Frustrating spins 1/2 on a polyhedron of 8 triangles and 4 quadrilaterals

All 10 sites have spin s = 1/2. H = Σ J Sᵢ·Sⱼ over 20 bonds:
J = 1 on 1–2, 1–4, 2–3, 2–9, 3–4, 4–5, 5–7, 5–8, 6–7, 7–9, 8–9, 8–10
J = x on 1–6, 2–4, 3–10, 5–6, 5–10, 6–9, 7–8, 9–10
As x rises from 0, bound the first point x* at which the ground state's total spin changes.

Bounds are rounded outwards (lower ones down, upper ones up), and the intercepts and slopes of the states' lines are rounded up. Percentages come from the printed bounds.

Write H = A + xB. For x ≤ 0, Lieb–Mattis applies to the sublattices {1,3,5,6,9,10} and {2,4,7,8}, of spins 6×1/2 = 3 and 4×1/2 = 2, so S = 1. Let E be the lowest energy with S = 1, and F that of the other 5 sectors. Certified diagonalization (<0.1 s) gives, at x = 0:
S | multiplets | energy ≥ | slope ⟨B⟩ ≤
0 | 42 | −4.349 | 0.285
1 | 90 | −4.751 | 1.565
2 | 75 | −3.602 | 1.592
3 | 35 | −2.025 | 1.488
4 | 9 | 0.251 | 1.735
The one sector left out has energy ≥ 2.999.

Split B into solvable pieces, with S(…) summing spins:
  S₆·S(1,5,9) ≥ −(1/2)×(3/2 + 1) = −1.25; likewise S₁₀·S(3,5,9)
  S₂·S₄ ≥ −(1/2)×(1/2 + 1) = −0.75
  S₇·S₈ ≥ −(1/2)×(1/2 + 1) = −0.75
So B ≥ −2×1.25 − 0.75 − 0.75 = −4. By Weyl, F ≥ −4.349 − 4x while E's state at x = 0 gives E ≤ −4.75 + 1.565x, so x* ≥ 0.401/5.565 ≥ 0.0720.

E and F are concave, so they lie above their chords and below their states' lines ⟨A⟩ + x⟨B⟩. The spin holds while one of E's lines is under F's chords, and has changed once one of F's lines is under E's chords. A coarse scan first finds the spin changed at x = 0.5, so start there.
x = 0.5: E ≥ −4.138 with line −4.079 − 0.115x, and F ≥ −4.451 (S = 0) with line −3.902 − 1.094x.
  −4.75 + 1.565x minus F's chord is −0.401 at 0 and 0.4835 at 0.5, so x* ≥ 0.5×0.401/0.8845 ≥ 0.22.
  −3.902 − 1.094x minus E's chord is 0.849 at 0 and −0.311 at 0.5, so x* ≤ 0.5×0.849/1.16 ≤ 0.37.
x = 0.3: E ≥ −4.32 with line −4.7 + 1.269x, and F ≥ −4.327 (S = 0) with line −4.258 − 0.229x.
  −4.7 + 1.269x minus F's chord is −0.351 at 0 and 0.0077 at 0.3, so x* ≥ 0.3×0.351/0.3587 ≥ 0.2935.
  −4.258 − 0.229x minus E's chord is 0.493 at 0 and −0.0067 at 0.3, so x* ≤ 0.3×0.493/0.4997 ≤ 0.2960.
x = 0.295: E ≥ −4.3259 with line −4.7023 + 1.2764x, and F ≥ −4.3259 (S = 0) with line −4.2622 − 0.2154x.
  −4.7023 + 1.2764x minus F's chord is −0.3533 at 0 and 0.000138 at 0.295, so x* ≥ 0.295×0.3533/0.353438 ≥ 0.2948.
  −4.2622 − 0.2154x minus E's chord is 0.000157 at 0.295 and −0.00682 at 0.3, so x* ≤ 0.295 + 0.005×0.000157/0.006977 ≤ 0.2952.

So 0.2948 ≤ x* ≤ 0.2952. The width is 0.14% of the lower end, and Weyl's bound reached 24% of that end. To first order in x, S = 0 would cross at (−4.349 + 4.751)/(1.565 − 0.285) ≈ 0.314. Classical spins start to cant near 0.195. Further diagonalization finds a ground state with S = 0 at x = 0.296, 0.5, 1, 1.5 and 2; S = 1 at x = 3, 5 and 10.